Weighted clusters for the spin-1/2 Heisenberg model in a field on the square-hexagon-dodecagon lattice with the short diagonals of its dodecagons, J = (1, 1, 1, 1), h = 1.2

Spins 1/2 sit on the infinite square-hexagon-dodecagon lattice with the short diagonals of its dodecagons. Its 2D cell has twelve sites (A1 to A12), and A9(1,0) is A9 shifted by (1,0) cells. Each cell's 30 bonds form four symmetry classes:
class 1, J₁ = 1: A1–A9(1,0), A2–A12(1,0), A3–A11(1,−1), A4–A10(0,1), A5–A6(−1,1), A7–A8(0,−1) (making dimers)
class 2, J₂ = 1: A1–A2, A3–A6, A4–A8, A5–A11, A7–A10, A9–A12 (making dimers)
class 3, J₃ = 1: A1–A3, A2–A8, A4–A11, A5–A12, A6–A7, A9–A10 (making dimers)
class 4, J₄ = 1: A1–A6, A1–A8, A2–A3, A2–A4, A3–A7, A4–A5, A5–A9, A6–A10, A7–A9, A8–A11, A10–A12, A11–A12 (short diagonals, making hexagons)
H = Σ J Sᵢ·Sⱼ − h Σ Sᶻᵢ counts each bond once, with h = 1.2 and ħ = 1. Bound the ground-state energy per site, e.

Bounds are rounded outwards (lower ones down, upper ones up). Gaps and percentages come from the printed numbers.

Let c₁, c₂, c₃, c₄ be the means of ⟨S·S⟩ over each class and m that of ⟨Sᶻ⟩ over the sites. Then e = 0.5 c₁ + 0.5 c₂ + 0.5 c₃ + c₄ − 1.2 m. Let each bond take the field 0.24 |J| from each end. One bond splits by its total Sᶻ, with levels −0.75, 0.25, 0.01, 0.49. Term by term, e ≥ −(5/2) × 0.75 = −1.8750.

Any state bounds e from above. These repeat a unit along the given cell vectors, perhaps with commuting or disjoint gates on top, so that interval arithmetic can evaluate them on the infinite lattice.
optimized unit | repeated by | e ≤
twelve unentangled spins | (1,0) (0,1) | −0.465 + 10⁻⁶
twelve spins with 30 commuting gates exp(−iθSᶻSᶻ), one a bond, in local axes | (1,0) (0,1) | −0.5976
one 12-site cluster | (1,0) (0,1) | −0.5822
one 12-site cluster joined by three 4-site gates | (1,0) (0,1) | −0.6230

For Anderson's cluster bound, spread one cell's total couplings, 6 for c₁, 6 for c₂, 6 for c₃, 12 for c₄ and −14.4 for m, over the matching terms in a cluster, to make an operator W. Averaged over its symmetry copies, ⟨W⟩ = 12e in the ground state, so e ≥ λ/12 for its lowest eigenvalue λ. The weights can be tuned, and other terms added with weights that cancel over equivalent places, since neither changes that average. These are six of 50 clusters tried with tuned weights, each the best trade-off of bound and simplicity in its size range, except V, picked as a weaker contrast:
I, A1 with its five neighbours: A1, A3, A2, A9(1,0), A8, A6
II, a class-3 bond with its six neighbours: A1, A3, A2, A6, A9(1,0), A11(1,−1), A7, A8
III, a class-1 bond with its eight neighbours: A1, A9(1,0), A2, A12(1,0), A3, A10(1,0), A8, A5(1,0), A6, A7(1,0)
IV, a square with its eight neighbours: A1, A2, A12(1,0), A9(1,0), A3, A8, A5(1,0), A10(1,0), A4, A6, A7(1,0), A11(1,0)
V, a hexagon with six of its twelve neighbours: A1, A3, A11(1,−1), A4(1,−1), A10(1,0), A9(1,0), A2, A6, A7(1,0), A12(1,0), A5(1,−1), A8(1,−1)
VI, a class-3 bond with its six neighbours and six further sites: A1, A3, A2, A6, A9(1,0), A11(1,−1), A7, A8, A12(1,0), A5(1,−1), A10(1,0), A4(1,−1), A4, A10

The table has certified lower bounds on e, with the number of free weights in brackets. The gap is from a row's best bound to the best trial state's energy, relative to that energy's magnitude, 0.6230.
cluster | sites | bonds by class | equal weights | tuned weights | added pair terms | added three-site terms | gap | seconds
I | 6 | 1+2+2+3 | −0.9839 | −0.7428 (9) | −0.7426 (17) | −0.7359 (33) | 18% | 0.3
II | 8 | 2+2+3+4 | −0.9392 | −0.7302 (5) | −0.7296 (9) | −0.7270 (17) | 17% | 0.9
III | 10 | 2+4+4+6 | −0.8180 | −0.7207 (9) | −0.7146 (25) | −0.7078 (89) | 14% | 6
IV | 12 | 2+6+4+8 | −0.8143 | −0.7069 (4) | −0.7061 (8) | −0.7030 (16) | 13% | 3
V | 12 | 6+6+3+6 | −0.8053 | −0.7955 (2) | −0.7948 (4) | −0.7898 (8) | 27% | 2
VI | 14 | 5+6+5+8 | −0.7772 | −0.7003 (15) | −0.6802 (61) | not run | 9.2% | 25
On VI, tuned weights close 50% of the gap from −0.7772 and added pair terms 13%. The 10 sites of III beat the 12 of V by 0.082.

Number the sites of IV from 1 to 12. Each row's terms share its weight evenly.
for | terms | equal weight | mean in a ground state of that W | tuned weight
c₁ | 1–4, 2–3 | 6 | −0.471 | 6
c₂ | 1–2, 3–4 | 2 | 0.088 | 4
c₂ | 5–10, 6–9, 7–12, 8–11 | 4 | −0.078 | 2
c₃ | 1–5, 2–6, 3–7, 4–8 | 6 | −0.233 | 6
c₄ | 1–6, 2–5, 3–8, 4–7 | 6 | −0.373 | 6.4
c₄ | 1–10, 2–9, 3–12, 4–11 | 6 | −0.129 | 5.6
m | 1, 2, 3, 4 | −4.8 | −0.005 | −10.1
m | 5, 6, 7, 8 | −4.8 | 0.078 | −2.8
m | 9, 10, 11, 12 | −4.8 | 0.426 | −1.5
Equal weights let m be −0.005 on site 1 but 0.426 on the equivalent site 9. Tuning gives these two terms the weights −2.5 and −0.38, and both means become 0.093 in a mixture of the tuned W's lowest states. For total Sᶻ = −1, 0, 1, 2, 3, W's lowest levels are −7.9494, −8.3680, −8.4825, −8.4798, −8.0700, and no other sector goes below the least of them. With these rounded weights, interval Cholesky factorization proves W ≥ −8.4825, so e ≥ −0.7069.

That optimum still tells apart operators that the lattice makes equivalent. Added terms equalize the set below, the best of up to four tried, using one of the four further free weights.
added terms | mean beforehand | weight
Sᶻ₁Sᶻ₂, Sᶻ₃Sᶻ₄ | −0.009 | 0.92
Sᶻ₅Sᶻ₁₀, Sᶻ₇Sᶻ₁₂, Sᶻ₆Sᶻ₉, Sᶻ₈Sᶻ₁₁ | −0.025 | −0.92
The nine earlier weights are now 6, 3.87, 2.13, 6, 6.36, 5.64, −10.3, −2.67, −1.43. With this rounding, W ≥ −8.4749, so e ≥ −0.7063, a gain of 0.0006. The table's −0.7061 comes from a separate certificate, with all eight free weights tuned to seven decimals.

The best lower bound is the table's entry for VI with added pair terms, whose certificate isn't printed. So −0.6802 ≤ e ≤ −0.6230, which is 0.1580 to 0.2152 below the unentangled state's −0.465. Diagonalizing 12 sites with periods (1,0) (0,1) gives an uncertified −0.6602.
uncertified mean | optimum of cluster VI | best trial state | difference × coefficient in e
c₁ | −0.3622 | −0.3153 | 0.0235
c₂ | 0.0159 | 0.1555 | 0.0698
c₃ | −0.1843 | −0.2464 | −0.0311
c₄ | −0.2981 | −0.2914 | 0.0067
m | 0.0973 | 0.1072 | −0.0119
The last column adds up to 0.0570, which differs from cluster VI's gap of 0.0572 owing to rounding.

Retuning cluster IV, without added terms, at other values of h gives these bounds, beside some of its uncertified means:
h | e ≥ | m
0.45 | −0.6613 | 0.02
0.7 | −0.6702 | 0.05
0.95 | −0.6859 | 0.08
1.45 | −0.7340 | 0.12
1.7 | −0.7690 | 0.16
2.2 | −0.8524 | 0.18
Used as a trial state at another h, the original ground state has energy e + (−m)(h − 1.2), which can't be below that row's bound. Since e ≤ −0.6230, h = 2.2 gives m ≤ (−0.8524 + 0.6230)/(−1) ≤ 0.230 and h = 0.45 gives m ≥ (−0.6613 + 0.6230)/0.75 ≥ −0.052.